Two-dimensional H₂⁺ at a bond length of 0.4 in an elliptical cavity, odd in z: a lower bound from the local energy, built term by term

An electron moves in the xz plane around two fixed nuclei on the z axis: A, of charge 1, at z = −0.2, and B, of charge 1, at z = 0.2. Its distances are a from A and b from B. A hard wall confines it to a + b ≤ 1.2. E is the lowest level that is odd in z. In atomic units, without the constant Coulomb energy between A and B,
  H = −∇²/2 + V, with V = −1/a − 1/b.
A large variational calculation gives E ≈ 10.2259 (computed). The task is to prove a lower bound without a basis set.

The configurations are |a − b| ≤ 0.4 ≤ a + b ≤ 1.2. Let c = (a² + b² − 0.16)/(2ab), the cosine of the angle between the directions to A and B. Also z = (a² − b²)/0.8. The lowest state is unique and has no nodes beyond those that its symmetry forces, so it is χ times a function of a and b that is symmetric in a and b, where χ = z. As ∇²χ = 0, ∇²(χf) = χΔf, where Δf = ∇²f + 2∇χ·∇f/χ. Then
  |∇a|² = 1, |∇b|² = 1, ∇a·∇b = c, Δa = 2/(5az) + 3/a, Δb = 3/b − 2/(5bz).

The local energy of φ = χ exp(−S) is
  W = Hφ/φ = V + ΔS/2 − |∇S|²/2.
For any state ψ of this form, integration by parts gives ⟨ψ|H − W|ψ⟩ = ∫|∇ψ − ψ∇φ/φ|²/2 ≥ 0, so E ≥ inf W (Barta's inequality). Here S must be finite inside the region. It may have cusps, but no kink across a line, which would add a delta function to W. W is concave in the coefficients of S, so optimizing them is a convex problem with one constraint for each configuration, and only a few constraints are active. Adding a multiple of f to S changes W at the rate Δf/2 − ∇S·∇f. It can raise the best bound by at most its coefficient times the sum of these rates, weighted by the active constraints' Lagrange multipliers. Limits are for ε → 0⁺. Where W diverges, the constraint is that its leading coefficient is not negative, and the rates are those of that coefficient. The rates use the printed coefficients. Multipliers and optimized values are only computed. The multipliers add up to 1, apart from those where W diverges, and negligible ones are left out. “Proved” means that W ≥ the bound, with its denominators cleared, was verified rigorously for all configurations by Bernstein subdivision. Proved bounds are rounded down, and the gaps and their percentages come from the bounds and E as printed.

Start with S = α(a + b) + β ln(1.2 − a − b), for which
  W = α/(5az) − α/(5bz) + (3α − 2)/(2a) + (3α − 2)/(2b) − β/(5az(1.2 − a − b)) + β/(5bz(1.2 − a − b)) − 3β/(2a(1.2 − a − b)) − 3β/(2b(1.2 − a − b)) − β/(1.2 − a − b)² − βc/(1.2 − a − b)² − (α − β/(1.2 − a − b))² − c(α − β/(1.2 − a − b))².
With β = −0.8 and α = 1.8, E ≥ 3.5 is proved, which leaves a gap of 6.7 to the computed E.
At the optimum, the active constraints are:
  (1) a = 0.2, b = 0.2 (between A and B, in the midplane): W = 5α − 25β/4 − 10, multiplier 0.64
  (2) a = 0.46, b = 0.46 (in the midplane): multiplier 0.36

Each new term comes from a scan of simple ones, with constants sized from the variational wave function. Every candidate in turn is added, with all the coefficients roughly optimized, and one is picked by how much of the gap it closes, with a penalty for a long Δf. The other candidates shown are sampled afterwards, favouring those that gain, but leaving out any that beat it or nearly tie. Pairs of the candidates shown are tried too, though some may be skipped. A pair is kept only if it looks clearly better than those tried that include the term picked and have no tiny coefficient. The search also tries dropping a term that it added earlier, or changing any constant in it. These tries are reported only when they are adopted.

Round 1. About 45 candidates are tried for a term γf, including these:
  f = (a − b)⁴, Δf = 8(2 − 15a² + 30ab − 15b²)(a − b)²/(5ab).
  f = 1/(a² + b²), Δf = −32/(25(a² + b²)³).
  f = ln(0.3 + (a − b)²), Δf = 4(a − b)/(5az(0.3 + (a − b)²)) + 4(a − b)/(5bz(0.3 + (a − b)²)) + 6(a − b)/(a(0.3 + (a − b)²)) − 6(a − b)/(b(0.3 + (a − b)²)) + 4(1 − c)/(0.3 + (a − b)²) + 8(a − b)²(c − 1)/(0.3 + (a − b)²)².
  f = ab/(0.3 + ab), Δf = −24(9 − 75a² + 10ab − 75b²)/(5ab(3 + 10ab)³).
  f = (a + b)², Δf = −4a/(5bz) + 4b/(5az) + 16 + 6a/b + 6b/a + 4c.
  f = 1/(a + b), Δf = −1/(ab(a + b)).
  f = ab, Δf = −2a/(5bz) + 2b/(5az) + 3a/b + 3b/a + 2c.
With all the coefficients optimized again:
  f | rates at (1), (2) | weighted sum | best γ | bound
  (a − b)⁴ | 0, 0 | 0 | no gain (meaning under about 1% of what is left to gain)
  1/(a² + b²) | −1300, 69 | −810 | −0.013 | 7.0
  ln(0.3 + (a − b)²) | 40, 7.6 | 28 | 0.22 | 7.6
  ab/(0.3 + ab) | −5.2, −6.2 | −5.6 | −0.60 | 7.1
  (a + b)² | 4, −14 | −2.5 | −0.72 | 5.0
  1/(a + b) | −31, 15 | −14 | −0.15 | 5.9
  ab | −2, −4.1 | −2.8 | −2.1 | 8.4
Keep ab, so that S = α(a + b) + β ln(1.2 − a − b) + γab.
With γ = −2.1, β = −1 and α = 1.61, E ≥ 8.42 is proved, which leaves a gap of 1.8.
At the optimum, the active constraints are:
  (1) a = 0.503, b = 0.213 (on the side of B): multiplier 0.86
  (2) a = 0.345, b = 0.055 (between A and B, on the side of B): multiplier 0.14
  (3) a = 0.8 − ε, b = 0.4 − ε (at the wall, on the axis, on the side of B): ε²W → −β²/2 − β/2, multiplier 9.8
Constraint (2) lies on a = 0.2 + 0.5ℓ, b = 0.2 − 0.5ℓ for some ℓ, where
  W = −γ + (4α − 5β)/(ℓ(2 + 5ℓ)) + 2γ(2 − 5ℓ)/(5ℓ(2 + 5ℓ)) + 5(12α − 15β − 8)/(4(2 + 5ℓ)) + 3γ(2 − 5ℓ)/(2(2 + 5ℓ)) + (5β − 4α)/(ℓ(2 − 5ℓ)) − 2γ(2 + 5ℓ)/(5ℓ(2 − 5ℓ)) + 5(12α − 15β − 8)/(4(2 − 5ℓ)) + 3γ(2 + 5ℓ)/(2(2 − 5ℓ)) − (0.1γ(2 − 5ℓ) − 0.1γ(2 + 5ℓ))²/2.

Round 2. About 40 candidates are tried for a term δf, including these:
  f = ln(0.1 + (a − b)²), Δf = 4(a − b)/(5az(0.1 + (a − b)²)) + 4(a − b)/(5bz(0.1 + (a − b)²)) + 6(a − b)/(a(0.1 + (a − b)²)) − 6(a − b)/(b(0.1 + (a − b)²)) + 4(1 − c)/(0.1 + (a − b)²) + 8(a − b)²(c − 1)/(0.1 + (a − b)²)².
  f = ab/(2 + a + b).
  f = a²/(0.05 + a²) + b²/(0.05 + b²), Δf = −64(1 + 10a² + 10b²)(3 + 60a² + 60b² − 2000a⁴ + 5200a²b² − 2000b⁴)/((1 + 20a²)³(1 + 20b²)³).
  f = ln(0.3 + (a − b)²).
  f = ln(1.4 − a − b), Δf = −2/(5az(1.4 − a − b)) + 2/(5bz(1.4 − a − b)) − 3/(a(1.4 − a − b)) − 3/(b(1.4 − a − b)) − 2(1 + c)/(1.4 − a − b)².
With all the coefficients optimized again:
  f | rates at (1), (2), (3) | weighted sum | best δ | bound
  ln(0.1 + (a − b)²) | 3.1, 17, 0 | 5.0 | 0.028 | 8.49
  ab/(2 + a + b) | −0.15, 0.13, 0 | −0.11 | −4.0 | 8.65
  a²/(0.05 + a²) + b²/(0.05 + b²) | −9.5, 25, 0 | −4.7 | −0.057 | 8.52
  ln(0.3 + (a − b)²) | 2.4, 13, 0 | 3.9 | 0.091 | 8.59
  ln(1.4 − a − b) | −1.1, −11, 0 | −2.5 | −0.55 | 9.26
Keep ln(1.4 − a − b), so that S = α(a + b) + β ln(1.2 − a − b) + γab + δ ln(1.4 − a − b).
With δ = −0.5, γ = −2.4, β = −0.95 and α = 1.2733, E ≥ 9.22 is proved, which leaves a gap of 1.0.
At the optimum, the active constraints are:
  (1) a = 0.558, b = 0.204 (on the side of B): multiplier 0.79
  (2) a = 0.375, b = 0.025 (between A and B, on the side of B): multiplier 0.19
  (3) a = 0.762, b = 0.362 (on the axis, on the side of B): multiplier 0.02

Round 3. About 35 candidates are tried for a term ηf, including these:
  f = ln(0.3 + ab), Δf = −8(9 − 75a² + 20ab − 75b² − 125a³b − 125ab³)/(5ab(3 + 10ab)²).
  f = 1/(a + b).
  f = a²/(1 + a) + b²/(1 + b), Δf = 4/(5z(1 + a)) + 8/(1 + a) − 2a/(5z(1 + a)²) − 7a/(1 + a)² + 2a²/(1 + a)³ − 4/(5z(1 + b)) + 8/(1 + b) + 2b/(5z(1 + b)²) − 7b/(1 + b)² + 2b²/(1 + b)³.
  f = (a − b)⁶, Δf = 24(7 − 50a² + 100ab − 50b²)(a − b)⁴/(25ab).
With all the coefficients optimized again:
  f | rates at (1), (2), (3) | weighted sum | best η | bound
  ln(0.3 + ab) | −2.9, 15, −50 | −0.44 | no gain
  1/(a + b) | 15, −130, 43 | −12 | −0.045 | 9.56
  a²/(1 + a) + b²/(1 + b) | −1.1, 5.0, −29 | −0.50 | −0.17 | 9.29
  (a − b)⁶ | 0.044, 0.62, −0.045 | 0.15 | 0.14 | 9.28
Keep 1/(a + b), so that S = α(a + b) + β ln(1.2 − a − b) + γab + δ ln(1.4 − a − b) + η/(a + b).
With η = −0.04, δ = −0.9, γ = −2.4, β = −0.813 and α = 0.81, E ≥ 9.52 is proved, which leaves a gap of 0.71.
At the optimum, the active constraints are:
  (1) a = 0.497, b = 0.169 (on the side of B): multiplier 0.84
  (2) a = 0.365, b = 0.035 (between A and B, on the side of B): multiplier 0.12
  (3) a = 0.7, b = 0.4 (on the side of B): multiplier 0.04

Round 4. Try other constants in the term ln(1.4 − a − b), written as ln(1.2 + k − a − b):
  k = 0.1: 9.32
  k = 0.5: 9.85
Keep k = 0.5, so that S = α(a + b) + β ln(1.2 − a − b) + γab + δ ln(1.7 − a − b) + η/(a + b).
With η = −0.07, δ = −2, γ = −2.5, β = −0.875 and α = −0.057, E ≥ 9.83 is proved, which leaves a gap of 0.40.
At the optimum, the active constraints are:
  (1) a = 0.491, b = 0.157 (on the side of B): multiplier 0.81
  (2) a = 0.365, b = 0.035 (between A and B, on the side of B): multiplier 0.12
  (3) a = 0.736, b = 0.336 (on the axis, on the side of B): multiplier 0.07

Round 5. About 30 candidates are tried for a term ζf, including these:
  f = 1/(a² + b²).
  f = a/(1 + a) + b/(1 + b), Δf = 2/(5az(1 + a)) + 3/(a(1 + a)) − 2/(5z(1 + a)²) − 5/(1 + a)² + 2a/(1 + a)³ − 2/(5bz(1 + b)) + 3/(b(1 + b)) + 2/(5z(1 + b)²) − 5/(1 + b)² + 2b/(1 + b)³.
  f = a²/(0.5 + a²) + b²/(0.5 + b²), Δf = 32(1 + a² + b²)(21 + 42a² + 42b² + 100a⁴ − 116a²b² + 100b⁴)/(25(1 + 2a²)³(1 + 2b²)³).
  f = ln(1 + a² + b²), Δf = 8(52 + 25a² + 25b²)/(25(1 + a² + b²)²).
  f = ln(0.1 + (a − b)²).
  f = ab/(0.5 + a + b).
  f = ln(0.3 + a) + ln(0.3 + b), Δf = 2/(5az(0.3 + a)) + 3/(a(0.3 + a)) − 1/(0.3 + a)² − 2/(5bz(0.3 + b)) + 3/(b(0.3 + b)) − 1/(0.3 + b)².
With all the coefficients optimized again:
  f | rates at (1), (2), (3) | weighted sum | best ζ | bound
  1/(a² + b²) | 53, −230, 85 | 21 | 0.00025 | 9.85
  a/(1 + a) + b/(1 + b) | −0.858, 10.7, −13.4 | −0.35 | −0.25 | 9.88
  a²/(0.5 + a²) + b²/(0.5 + b²) | 1.1, 9.4, −23 | 0.41 | 0.027 | 9.85
  ln(1 + a² + b²) | 0.979, 6.40, −18.5 | 0.27 | 0.80 | 10.01
  ln(0.1 + (a − b)²) | −1.9, −8.5, −2.5 | −2.7 | −0.0031 | 9.86
  ab/(0.5 + a + b) | 0.023, 2.6, −6.8 | −0.15 | −0.18 | 9.86
  ln(0.3 + a) + ln(0.3 + b) | −2.9, 31, −38 | −1.3 | −0.026 | 9.86
Keep ln(1 + a² + b²), so that S = α(a + b) + β ln(1.2 − a − b) + γab + δ ln(1.7 − a − b) + η/(a + b) + ζ ln(1 + a² + b²).
With ζ = 0.8, η = −0.11, δ = −0.95, γ = −1.25, β = −0.97 and α = −0.125, E ≥ 10.01 is proved, which leaves a gap of 0.22.
At the optimum, the active constraints are:
  (1) a = 0.488, b = 0.217 (on the side of B): multiplier 0.77
  (2) a = 0.402, b = 0.03 (on the side of B): multiplier 0.17
  (3) a = 0.54, b = 0.54 (in the midplane): multiplier 0.06

Round 6. About 25 candidates are tried for a term κf, including these:
  f = ln(0.1 + (a − b)²).
  f = ln(0.1 + a) + ln(0.1 + b), Δf = 2/(5az(0.1 + a)) + 3/(a(0.1 + a)) − 1/(0.1 + a)² − 2/(5bz(0.1 + b)) + 3/(b(0.1 + b)) − 1/(0.1 + b)².
  f = ln(0.1 + a² + b²), Δf = 32(7 + 25a² + 25b²)/(1 + 10a² + 10b²)².
  f = a²/(0.5 + a²) + b²/(0.5 + b²).
With all the coefficients optimized again:
  f | rates at (1), (2), (3) | weighted sum | best κ | bound
  ln(0.1 + (a − b)²) | 5.3, −37, 16 | −1.2 | no gain
  ln(0.1 + a) + ln(0.1 + b) | −12, 86, −46 | 2.6 | 0.0089 | 10.022
  ln(0.1 + a² + b²) | −2.5, 15, −44 | −2.0 | −0.067 | 10.108
  a²/(0.5 + a²) + b²/(0.5 + b²) | −0.45, 6.5, −25 | −0.74 | −0.15 | 10.062
Keep ln(0.1 + a² + b²), so that S = α(a + b) + β ln(1.2 − a − b) + γab + δ ln(1.7 − a − b) + η/(a + b) + ζ ln(1 + a² + b²) + κ ln(0.1 + a² + b²).
With κ = −0.07, ζ = 1.13, η = −0.114, δ = −0.74, γ = −1.193, β = −0.984 and α = −0.019, E ≥ 10.102 is proved, which leaves a gap of 0.12.

So far, S = −0.019(a + b) − 0.984 ln(1.2 − a − b) − 1.193ab − 0.74 ln(1.7 − a − b) − 0.114/(a + b) + 1.13 ln(1 + a² + b²) − 0.07 ln(0.1 + a² + b²)
gives E ≥ 10.102. The gap is 1.8% of the first one. Optimized, all the terms give 10.108, and leaving out one that was added earlier would give:
  without ab: 9.77
  without ln(1.7 − a − b): 9.86
  without 1/(a + b): 9.50
  without ln(1 + a² + b²): 9.85

The search went further. Those steps are left out, as each gained little or was not proved, but they did lead to a better bound. The best one proved is E ≥ 10.119, which leaves a gap of 0.11, and comes from
  S = 0.0318(a + b) − 0.9869 ln(1.2 − a − b) − 1.23ab − 0.7 ln(1.7 − a − b) − 0.113/(a + b) + 1.25 ln(1 + a² + b²) − 0.11 ln(0.1 + a² + b²) − 0.0007/(a² + b²).